Closed-form bounds for tetracene in the Hubbard model

The molecule is C₁₈H₁₂, with the SMILES c1ccc2cc3cc4ccccc4cc3cc2c1. Its 18 carbons, numbered in that order, have one π orbital each, and the 21 bonds are 1–2–…–18, 1–18, 4–17, 6–15 and 8–13. The Hamiltonian is H = −t Σ hᵢⱼ + U Σ nᵢ↑nᵢ↓, where hᵢⱼ = Σσ (c†ᵢσ cⱼσ + h.c.) hops along a bond. Here t = 1 and U = 2.4, so energies are in units of t.

We bracket E₀, the lowest energy of this finite lattice model with 18 π electrons, from the bond graph and its spectrum. Working figures are rounded, while bounds come from interval arithmetic.

Bounds are rounded outwards (lower ones down, upper ones up), and working figures to the nearest. Gaps and percentages come from the printed bounds, and a percentage after “at least” is rounded down.

The graph is bipartite, with the nine atoms 1, 3, 5, 7, 9, 11, 13, 15 and 17 on one sublattice and nine on the other, so by Lieb's theorem the ground state has spin 0. Its adjacency matrix A has no zero eigenvalues, and the eigenvalues are ±x, where y = x² solves y⁹ − 21y⁸ + 180y⁷ − 822y⁶ + 2192y⁵ − 3510y⁴ + 3321y³ − 1731y² + 415y − 25 = 0. So x = 2.4667, 2.1935, 1.7775, 1.4667, 1.2950, 1.1935, 1, 0.7775 and 0.2950. Dropping the repulsion gives E₀ ≥ −2Σx ≥ −24.931.

Langer and Mattis's bound splits H − 10.8 by spin, into two copies of Tσ + 0.6Σsᵢ(nᵢσ − ½), where Tσ is one spin's hopping and sᵢ = 2nᵢ,−σ − 1 = ±1 is conserved. With s the diagonal matrix of those signs, each is at least −½tr√(A² + 0.36 − 0.6(As + sA)). Changing sign on one sublattice reverses only the last term, so by concavity it can be dropped:
E₀ ≥ 10.8 − tr√(A² + 0.36) ≈ 10.8 − 2(2.5386 + 2.2741 + 1.8760 + 1.5847 + 1.4272 + 1.3358 + 1.1662 + 0.9821 + 0.6686) = −16.9066, and the certified bound is E₀ ≥ −16.907.

Counting closed walks avoids the eigenvalues. From tr A² = 42, Jensen's inequality gives E₀ ≥ 10.8 − 18√(7/3 + 0.36) ≥ −18.741. The graph has 21 bonds, 30 two-bond paths, 42 three-bond paths, six three-armed stars and four 6-cycles, so tr A⁴ = 2×21 + 4×30 = 162 and tr A⁶ = 2×21 + 12×30 + 6×42 + 12×6 + 12×4 = 774. The Gauss rule with these moments of y = x² has nodes at the roots of 16y² − 99y + 87, 1.06058 and 5.12692, with weights 12.36605 and 5.63395. It can only overestimate √(y + 0.36), whose fourth derivative is negative, so E₀ ≥ −17.136, which recovers 88% of the 1.834 that Jensen lost.

For upper bounds, let the two spins fill the negative levels of −A with opposite staggered potentials ±Δ. At Δ = 0.4, with ω = √(x² + Δ²), each eigenvalue ±x contributes −x²/ω to the hopping energy and Δ/ω to the total staggered moment.

x | eigenvalues | ω | x²/ω | Δ/ω
2.4667 | 2 | 2.4989 | 2.4349 | 0.1601
2.1935 | 2 | 2.2297 | 2.1579 | 0.1794
1.7775 | 2 | 1.8220 | 1.7341 | 0.2195
1.4667 | 2 | 1.5203 | 1.4150 | 0.2631
1.2950 | 2 | 1.3554 | 1.2373 | 0.2951
1.1935 | 2 | 1.2587 | 1.1317 | 0.3178
1.0000 | 2 | 1.0770 | 0.9285 | 0.3714
0.7775 | 2 | 0.8744 | 0.6913 | 0.4575
0.2950 | 2 | 0.4970 | 0.1751 | 0.8048

The hopping energy is −23.8116, and the moment per atom is m = 0.34097. Each atom's double occupancy is (1 − mᵢ²)/4, and uneven moments only lower the total, so this spin-density wave's repulsion is at most 10.8(1 − m²) ≈ 9.5444, and E₀ ≤ −14.267. A self-consistent unrestricted determinant reaches −14.318, with |n↑ − n↓| = 0.48 (5, 7, 14, 16), 0.39 (3, 9, 12, 18), 0.35 (1, 2, 10, 11), 0.28 (6, 15) and 0.27 (4, 8, 13, 17) on the atoms in brackets.

The free determinant Φ can also be mixed with Σ(nᵢ↑ − ½)(nᵢ↓ − ½)Φ. Φ's bond orders pᵢⱼ = (sign A)ᵢⱼ are 0.581 (1–2), 0.741 (1–18), 0.530 (3–4), 0.618 (4–5), 0.475 (4–17), 0.584 (5–6) and 0.458 (6–15) up to symmetry. Before rounding, they have Σp⁴ = 3.067 over all pairs and Σp³ = 4.669 over bonds. By Wick's theorem the new state has norm² v = (18 + 2×3.067)/16 = 1.508, and lies (24.931 + 2×4.669)/(4v) = 5.681 above Φ. This two-state mixture has about −14.131 + 2.8405 − √(2.8405² + 5.76v), and gives E₀ ≤ −15.383.

With the two-state mixture, −16.907 ≤ E₀ ≤ −15.383, a gap of 9.9% of that state's binding energy from separate atoms. A matrix-product state of bond dimension 200 reaches −15.848, so at least 30% of that gap is on the upper side. The ground state is also a trial state at any other U′, with energy E₀ + (U′ − 2.4)D, where D = Σ⟨nᵢ↑nᵢ↓⟩. Langer and Mattis's bound is −20.985 at U′ = 1 and −12.052 at U′ = 5, so (−12.052 + 15.848)/2.6 ≤ D ≤ (−15.848 + 20.985)/1.4. The mean double occupancy D/18 therefore lies between 0.081 and 0.204.